Handy–Bessis bounds for the asymmetric double well x⁴ + 0.5x³ − 3x² − x

A particle on the whole line has H = ½p² + V, with V = x⁴ + 0.5x³ − 3x² − x and ħ = m = 1. V has a local minimum of −2.61 at x ≈ 1.14; a local minimum of −2.03 at x ≈ −1.35; a local maximum of 0.0818 at x ≈ −0.163. Bound the lowest level, E₀.

Bounds, including derived ones, are rounded outwards (lower ones down, upper ones up). Widths come from the printed numbers.

The lowest state has no node, so μₜ = ∫xᵗψ dx are the moments of a positive measure. For a test function h, (H − E)h = R with
  R = −0.5h″ + (x⁴ + 0.5x³ − 3x² − x − E)h.
At E = E₀, ∫Rψ dx = 0. Taking h = xᵗ gives
  μₜ₊₄ + 0.5μₜ₊₃ − 3μₜ₊₂ − μₜ₊₁ − Eμₜ − 0.5t(t − 1)μₜ₋₂ = 0
With μ₀ = 1, in terms of E, μ₁, μ₂ and μ₃,
  μ₄ = E + μ₁ + 3μ₂ − 0.5μ₃
  μ₅ = −0.5E − 0.5μ₁ + Eμ₁ − 0.5μ₂ + 3.25μ₃
  μ₆ = 1 + 3.25E + 3.25μ₁ − 0.5Eμ₁ + 9.25μ₂ + Eμ₂ − 2.125μ₃
  μ₇ = (−8 − 34E + 14μ₁ + 52Eμ₁ − 50μ₂ − 8Eμ₂ + 165μ₃ + 16Eμ₃)/16

Their Hankel matrix must be positive. For instance,
  μ₂μ₄ − μ₃² = Eμ₂ + μ₁μ₂ + 3μ₂² − 0.5μ₂μ₃ − μ₃² ≥ 0
Where that fails, some h has R > 0, which the integral above forbids at E₀. At E = −1.7,
  h = x⁶ + x⁵ − 10x⁴ − 7x³ + 30x² − 3x + 20
  h″ = 30x⁴ + 20x³ − 120x² − 42x + 60
  R = x¹⁰ + 1.5x⁹ − 12.5x⁸ − 16x⁷ + 57.2x⁶ + 44.7x⁵ − 96.5x⁴ − 32.9x³ + 54x² − 4.1x + 4
R is positive, with minimum 0.38 at x ≈ 1.01. As h > 0 too, the local energy E + R/h exceeds E, and E₀ > −1.7 (Barta).
At E = −0.5,
  h = x⁸ + x⁷ − 14x⁶ − 12x⁵ + 64x⁴ + 50x³ − 70x² − 70x − 96
  h″ = 56x⁶ + 42x⁵ − 420x⁴ − 240x³ + 768x² + 300x − 140
  R = x¹² + 1.5x¹¹ − 16.5x¹⁰ − 23x⁹ + 99.5x⁸ + 132.5x⁷ − 260x⁶ − 346x⁵ + 271x⁴ + 377x³ − 61x² − 89x + 22
R is positive, with minimum 1.1 at x ≈ 0.318. Here h changes sign at x ≈ −1.96 and 1.91. Kept only where h < 0, so that hR < 0, the test function is a trial state of energy below E, so E₀ < −0.5.
The table has the best bounds found as more moments are used, each with an exactly checked h. Diagonalization guides the search for E. The interval's width is relative to the first excitation energy, E₁ − E₀ ≈ 0.562.

moments up to | matrix size | E₀ | width | seconds
x⁴ | 3 | ≥ −2.62 | — | 0.02
x⁶ | 4 | ≥ −2.62 | — | 0.02
x⁸ | 5 | ≥ −2.37 | — | 0.03
x¹⁰ | 6 | [−1.54, 0.43] | 3.5 | 0.04
x¹² | 7 | [−1.53, −0.65] | 1.6 | 0.04
x¹⁴ | 8 | [−1.34, −0.72] | 1.1 | 0.05
x¹⁶ | 9 | [−1.15, −0.78] | 0.66 | 0.06
x²⁰ | 11 | [−1.069, −1.003] | 0.12 | 0.08
x²⁴ | 13 | [−1.051, −1.0359] | 0.027 | 0.1
x²⁸ | 15 | [−1.0414, −1.0390] | 0.0043 | 0.2
x³² | 17 | [−1.04029, −1.03982] | 8.4×10⁻⁴ | 0.2
x⁴⁰ | 21 | [−1.040169, −1.0401564] | 2.2×10⁻⁵ | 0.4

Any positive factor may multiply both the measure and the test function, which changes the recursion. With moments up to x²⁰, and factors scaled to the diagonalized state's size:

factor | E₀ | width
exp(−0.1x²) | [−1.068, −1.019] | 0.087
exp(−0.3x²) | [−1.059, −1.034] | 0.044
exp(−0.7x²) | [−1.0423, −1.0353] | 0.012

With the factor exp(−0.7x²),
  R = −0.5h″ + 1.4xh′ + (x⁴ + 0.5x³ − 3.98x² − x + 0.7 − E)h
  μₜ₊₄ + 0.5μₜ₊₃ − 3.98μₜ₊₂ − μₜ₊₁ + [0.7(2t + 1) − E]μₜ − 0.5t(t − 1)μₜ₋₂ = 0
At E = −1.2,
  h = x⁸ − 8x⁶ − 6x⁵ + 20x⁴ + 5x³ + 40x² + 10x + 23.3
  h′ = 8x⁷ − 48x⁵ − 30x⁴ + 80x³ + 15x² + 80x + 10
  h″ = 56x⁶ − 240x⁴ − 120x³ + 240x² + 30x + 80
  R = x¹² + 0.5x¹¹ − 11.98x¹⁰ − 11x⁹ + 61.94x⁸ + 46.88x⁷ − 141.5x⁶ − 63.3x⁵ + 134.1x⁴ + 22.35x³ − 34.734x² − 5.3x + 4.27
R is positive, with minimum 0.30 at x ≈ 0.432. Also h > 0, so E₀ > −1.2.
At E = −0.7,
  h = x⁶ + 3x⁵ − 10x³ − 11x² − 10x − 5.6
  h′ = 6x⁵ + 15x⁴ − 30x² − 22x − 10
  h″ = 30x⁴ + 60x³ − 60x − 22
  R = x¹⁰ + 3.5x⁹ − 2.48x⁸ − 22.94x⁷ − 9.2x⁶ + 49.5x⁵ + 28.18x⁴ − 38x³ − 13.912x² + 7.6x + 3.16
R is positive, with minimum 0.54 at x ≈ −0.392. Here h changes sign at x ≈ −0.832 and 1.96, so E₀ < −0.7.

moments up to | E₀ with this factor | width | seconds
x⁴ | ≥ −3.41 | — | 0.02
x⁶ | [−1.68, 0.91] | 4.6 | 0.03
x⁸ | [−1.64, −0.29] | 2.4 | 0.03
x¹⁰ | [−1.50, −0.81] | 1.2 | 0.03
x¹² | [−1.15, −0.81] | 0.60 | 0.03
x¹⁴ | [−1.089, −0.94] | 0.27 | 0.04
x¹⁶ | [−1.078, −1.029] | 0.087 | 0.05
x²⁰ | [−1.0423, −1.0353] | 0.012 | 0.08
x²⁴ | [−1.04053, −1.03979] | 0.0013 | 0.1
x²⁸ | [−1.04023, −1.040141] | 1.6×10⁻⁴ | 0.2
x³² | [−1.0401627, −1.040152] | 1.9×10⁻⁵ | 0.2
x⁴⁰ | [−1.04015962, −1.040159505] | 2.0×10⁻⁷ | 0.4

Perturbation theory about the oscillator 0.98x², whose lowest state is exp(−0.7x²), multiplies that state by 1 + h₁ + h₂ + …, with
  h₁ = (1350x + 3054x² − 350x³ − 525x⁴)/2940
  h₂ = (38898000x + 54271035x² + 37392600x³ + 37828287x⁴ − 20477100x⁵ − 17914400x⁶ + 2572500x⁷ + 1929375x⁸)/121010400
Its partial sums, of the terms as rounded, compare with the best bounds on E₀ as follows.

order | energy term | sum | (sum − nearer bound)/(E₁ − E₀)
0 and 1 | −83/245 ≈ −0.3388 | −0.3388 | 1.2
2 | ≈ −0.4485 | −0.7873 | 0.45
3 | ≈ −0.2268 | −1.0141 | 0.046
4 | ≈ −0.1305 | −1.1446 | −0.19
5 | ≈ 0.2280 | −0.9166 | 0.22
6 | ≈ −1.6004 | −2.5170 | −2.6

Let E* be the lowest level for V = x⁴ + 0.5x³ − 1.5x² − x. With test functions exp(−0.7x²) h,
  R = −0.5h″ + 1.4xh′ + (x⁴ + 0.5x³ − 2.48x² − x + 0.7 − E)h
  μₜ₊₄ + 0.5μₜ₊₃ − 2.48μₜ₊₂ − μₜ₊₁ + [0.7(2t + 1) − E]μₜ − 0.5t(t − 1)μₜ₋₂ = 0
  μ₄ = −0.7 + E + μ₁ + 2.48μ₂ − 0.5μ₃
  μ₅ = 0.35 − 0.5E − 2.6μ₁ + Eμ₁ − 0.24μ₂ + 2.73μ₃
  μ₆ = (−4555 + 13650E + 18900μ₁ − 2500Eμ₁ + 13852μ₂ + 5000Eμ₂ − 8025μ₃)/5000
At E = −0.5,
  h = x² + x + 1.6
  h′ = 2x + 1
  h″ = 2
  R = x⁶ + 1.5x⁵ − 0.38x⁴ − 2.68x³ − 0.968x² + x + 0.92
R is positive, with minimum 0.25 at x ≈ 0.895. Also h > 0, so E* > −0.5.
At E = 0.3,
  h = x⁴ − 1.6x² − 2.4x − 3
  h′ = 4x³ − 3.2x − 2.4
  h″ = 12x² − 3.2
  R = x⁸ + 0.5x⁷ − 4.08x⁶ − 4.2x⁵ + 5.768x⁴ + 6.052x³ − 1.28x² − 1.32x + 0.4
R is positive, with minimum 0.086 at x ≈ 0.305. Here h changes sign at x ≈ −1.26 and 1.92, so E* < 0.3.
Moments up to x⁴⁰ put E* in [0.022169231, 0.022169241], and E* − E₀ in [1.062328736, 1.062328861].